The lowest π level of BH⁵⁺ at R = 1.9, by local energies

In atomic units and in the 3D continuum, one electron has h = −∇²/2 − 5/r₁ − 1/r₂, with the two centres fixed 1.9 apart. Bound its lowest energy E with angular momentum 1 about the axis.

Final and intermediate bounds are rounded outwards (lower ones down, upper ones up), with their coefficients and those of P rounded in the safe direction. Gaps come from the printed bounds.

1. The united atom. Giving the centres 5/6 and 1/6 of the kinetic energy makes h an average of two atoms of charge 6, whose lowest level here has n = 2: E ≥ −6²/8 = −4.5.

2. Separation. Put ξ = (r₁ + r₂)/1.9, η = (r₂ − r₁)/1.9, x = (1 − η)/2 and ψ = ρe^(iφ)·(ξ + c)^σ·e^(βη − pξ)P(x), with σ = 11.4/(2p) − 2. Then hψ/ψ + 2p²/1.9² = (GP/P − f)/(2r₁r₂), where y = 1/(ξ + c),
f = σ[2pc + σ + 3 − 2(p(c² − 1) + c(σ + 1))y + (σ − 1)(c² − 1)y²] and GP = x(1 − x)(4(p² − β²)P + 4βP′ − P″) + (1 − 2x)((4β − 7.6)P − 2P′).
By Barta's inequality, P > 0 and GP ≥ P·max f prove that h, at angular momentum 1, is at least −2p²/R², with R the distance between the centres. P comes from the power series, and a polynomial is nonnegative on [0, 1] if its coefficients' running sums are. Here ρ and φ are cylindrical coordinates.
At p = 2.59, σ = 11.4/5.18 − 2 ≈ 0.20077, and c = 0.8 gives f ≤ 1.475 − 0.011y + 0.058y² ≤ 1.487 for 0 < y ≤ 1/1.8.
With β = 1.8, P = 1 − 0.95x + 0.97x² has GP − 1.487P = 0.013 + 0.00505x + 0.86643x² + 13.443008x³ − 13.456228x⁴, with running sums 0.013, 0.01805, 0.88448, 14.327488, 0.87126.
So E ≥ −2·2.59²/1.9² ≥ −3.71640.
At p = 2.563, σ = 11.4/5.126 − 2 ≈ 0.22396, and c = 0.804 gives f ≤ 1.6451 − 0.0348y + 0.0615y² ≤ 1.6451 for 0 < y ≤ 1/1.804.
With β = 2, P = 1 − 0.623x + 0.462x² + 0.02x³ + 0.21x⁴ has GP − 1.6451P = 0.0009 + 0.0035733x + 0.001417052x² + 0.00282346x³ + 7.300591808x⁴ − 4.93558356x⁵ − 2.15793396x⁶, with running sums 0.0009, 0.0044733, 0.005890352, 0.008713812, 7.30930562, 2.37372206, 0.2157881.
So E ≥ −2·2.563²/1.9² ≥ −3.63932.
At p = 2.559, σ = 11.4/5.118 − 2 ≈ 0.22743, and c = 0.8 gives f ≤ 1.6653 − 0.0276y + 0.0633y² ≤ 1.6696 for 0 < y ≤ 1/1.8.
With β = 1.9, P = 1 − 0.835x + 0.577x² − 0.138x³ + 0.121x⁴ + 0.054x⁵ has GP − 1.6696P = 0.0004 + 0.00004x + 0.01059026x² + 0.006145488x³ − 0.01327726x⁴ + 3.487707916x⁵ − 2.839512908x⁶ − 0.634711896x⁷, with running sums 0.0004, 0.00044, 0.01103026, 0.017175748, 0.003898488, 3.491606404, 0.652093496, 0.0173816.
So E ≥ −2·2.559²/1.9² ≥ −3.62797.

3. A trial state. Take ρe^(iφ)·e^(−2.46ξ)Y with Y = 1 + 2η + 2.3η² + 2.4η³ + 1.4η⁴. The volume element is (ξ² − η²)dξ dη. So for charges Z₁ and Z₂ and a decay rate w in ξ, ⟨h⟩ = 2⟨w²(ξ² − 1) + (1 − η²)Y′²/Y² − R(Z₁ + Z₂)ξ − R(Z₁ − Z₂)η⟩/(R²⟨ξ² − η²⟩), with separate averages over ξ and η. The prefactor is harmonic, so it only changes the weights. The weight (ξ² − 1)e^(−4.92ξ) on ξ > 1 gives ⟨ξ⟩ = 8743/6068 and ⟨ξ²⟩ ≈ 2.171412. Also
Y² = 1 + 4η + 8.6η² + 14η³ + 17.69η⁴ + 16.64η⁵ + 12.2η⁶ + 6.72η⁷ + 1.96η⁸ and (1 − η²)Y′² = 4 + 18.4η + 45.96η² + 70.24η³ + 53.4η⁴ − 8η⁵ − 72η⁶ − 80.64η⁷ − 31.36η⁸.
The weight (1 − η²)Y² has mean about 3.25108802 on |η| < 1, and gives ⟨η⟩ ≈ 0.6143620, ⟨η²⟩ ≈ 0.4491501 and ⟨(1 − η²)Y′²/Y²⟩ ≈ 2.745802. So
⟨h⟩ ≈ 2(2.46²·1.171412 + 2.745802 − 11.4·1.440837 − 7.6·0.6143620)/(1.9²(2.171412 − 0.4491501)), and ⟨h⟩ ≤ −3.62210.

Result: −3.62797 ≤ E ≤ −3.6221. Relative to the trial state's total binding, 3.6221, the gaps are 24.2% (united atom), 2.6% (P of degree 2), 0.48% (P of degree 4) and 0.16% (P of degree 5). Numerical separation gives −3.62297 (uncertified), 0.005 above the lower bound and 0.00087 below the upper. At p = 2.559, the best functions of ξ and η would have max f ≈ 1.66591 and min GP/P ≈ 1.68139 (uncertified), where the proof has 1.6696 for both.
With the centres' own energy 5/1.9, the total lies between −0.99640 and −0.99052, at least 2.1286 above the separated limit −25/8.

Second case. One electron has h = −∇²/2 − 5/r₁ − 1/r₂, with the two centres fixed 2.8 apart.

1. The united atom. As in the last case.

2. Separation. Put ξ = (r₁ + r₂)/2.8, η = (r₂ − r₁)/2.8, x = (1 − η)/2 and ψ = ρe^(iφ)·(ξ + c)^σ·e^(βη − pξ)P(x), with σ = 16.8/(2p) − 2. Then hψ/ψ + 2p²/2.8² = (GP/P − f)/(2r₁r₂), where y = 1/(ξ + c),
f = σ[2pc + σ + 3 − 2(p(c² − 1) + c(σ + 1))y + (σ − 1)(c² − 1)y²] and GP = x(1 − x)(4(p² − β²)P + 4βP′ − P″) + (1 − 2x)((4β − 11.2)P − 2P′).
At p = 3.79, σ = 16.8/7.58 − 2 ≈ 0.21636, and c = 0.86 gives f ≤ 2.107 − 0.025y + 0.045y² ≤ 2.107 for 0 < y ≤ 1/1.86.
With β = 2.9, P = 1 − 0.9x + 1.7x² has GP − 2.107P = 0.093 + 0.3127x + 19.44694x² + 21.12264x³ − 40.48788x⁴, with running sums 0.093, 0.4057, 19.85264, 40.97528, 0.4874.
So E ≥ −2·3.79²/2.8² ≥ −3.66432.
At p = 3.73, σ = 16.8/7.46 − 2 ≈ 0.25201, and c = 0.85 gives f ≤ 2.418 − 0.014y + 0.053y² ≤ 2.426 for 0 < y ≤ 1/1.85.
With β = 3, P = 1 − 0.82x + 1.04x² + 0.75x³ has GP − 2.426P = 0.014 + 0.02492x + 0.055048x² + 49.208476x³ − 33.898964x⁴ − 14.7387x⁵, with running sums 0.014, 0.03892, 0.093968, 49.302444, 15.40348, 0.66478.
So E ≥ −2·3.73²/2.8² ≥ −3.54921.
At p = 3.697, σ = 16.8/7.394 − 2 ≈ 0.27211, and c = 0.85 gives f ≤ 2.6006 − 0.0301y + 0.0550y² ≤ 2.6006 for 0 < y ≤ 1/1.85.
With β = 3, P = 1 − 0.901x + 0.713x² − 0.024x³ + 0.531x⁴ has GP − 2.6006P = 0.0014 − 0.0004234x + 0.005752564x² + 0.009789304x³ + 26.541580468x⁴ − 15.97506402x⁵ − 9.914426316x⁶, with running sums 0.0014, 0.0009766, 0.006729164, 0.016518468, 26.558098936, 10.583034916, 0.6686086.
So E ≥ −2·3.697²/2.8² ≥ −3.48669.
At p = 3.692, σ = 16.8/7.384 − 2 ≈ 0.27519, and c = 0.849 gives f ≤ 2.6265 − 0.0285y + 0.0557y² ≤ 2.6274 for 0 < y ≤ 1/1.849.
With β = 3, P = 1 − 0.914x + 0.661x² − 0.147x³ + 0.229x⁴ + 0.252x⁵ has GP − 2.6274P = 0.0006 + 0.0036996x + 0.006593816x² + 0.003471x³ − 0.014227048x⁴ + 20.345914656x⁵ − 15.097160512x⁶ − 4.667910912x⁷, with running sums 0.0006, 0.0042996, 0.010893416, 0.014364416, 0.000137368, 20.346052024, 5.248891512, 0.5809806.
So E ≥ −2·3.692²/2.8² ≥ −3.47727.

3. A trial state. Take ρe^(iφ)·e^(−3.6ξ)Y with Y = 1 + 2.5η + 5η² + 10η³ + 7η⁴. The weight (ξ² − 1)e^(−7.2ξ) on ξ > 1 gives ⟨ξ⟩ = 637/492 and ⟨ξ²⟩ = 7613/4428. Also
Y² = 1 + 5η + 16.25η² + 45η³ + 89η⁴ + 135η⁵ + 170η⁶ + 140η⁷ + 49η⁸ and (1 − η²)Y′² = 6.25 + 50η + 243.75η² + 690η³ + 1210η⁴ + 940η⁵ − 676η⁶ − 1680η⁷ − 784η⁸.
The weight (1 − η²)Y² has mean 99139/6930 on |η| < 1, and gives ⟨η⟩ = 71740/99139, ⟨η²⟩ ≈ 0.5597013 and ⟨(1 − η²)Y′²/Y²⟩ ≈ 4.789034. So
⟨h⟩ ≈ 2(3.6²·0.719286 + 4.789034 − 16.8·1.294715 − 11.2·0.7236305)/(2.8²(1.719286 − 0.5597013)), and ⟨h⟩ ≤ −3.46378.

Result: −3.47727 ≤ E ≤ −3.46378. Relative to the trial state's total binding, 3.46378, the gaps are 29.9% (united atom), 5.8% (P of degree 2), 2.5% (P of degree 3), 0.66% (P of degree 4) and 0.39% (P of degree 5). Numerical separation gives −3.47295 (uncertified). At p = 3.692, the best functions of ξ and η would have max f ≈ 2.62545 and min GP/P ≈ 2.64498 (uncertified), where the proof has 2.6274 for both.
With the centres' own energy 5/2.8, the total lies between −1.69156 and −1.67806, at least 1.43344 above the separated limit −25/8.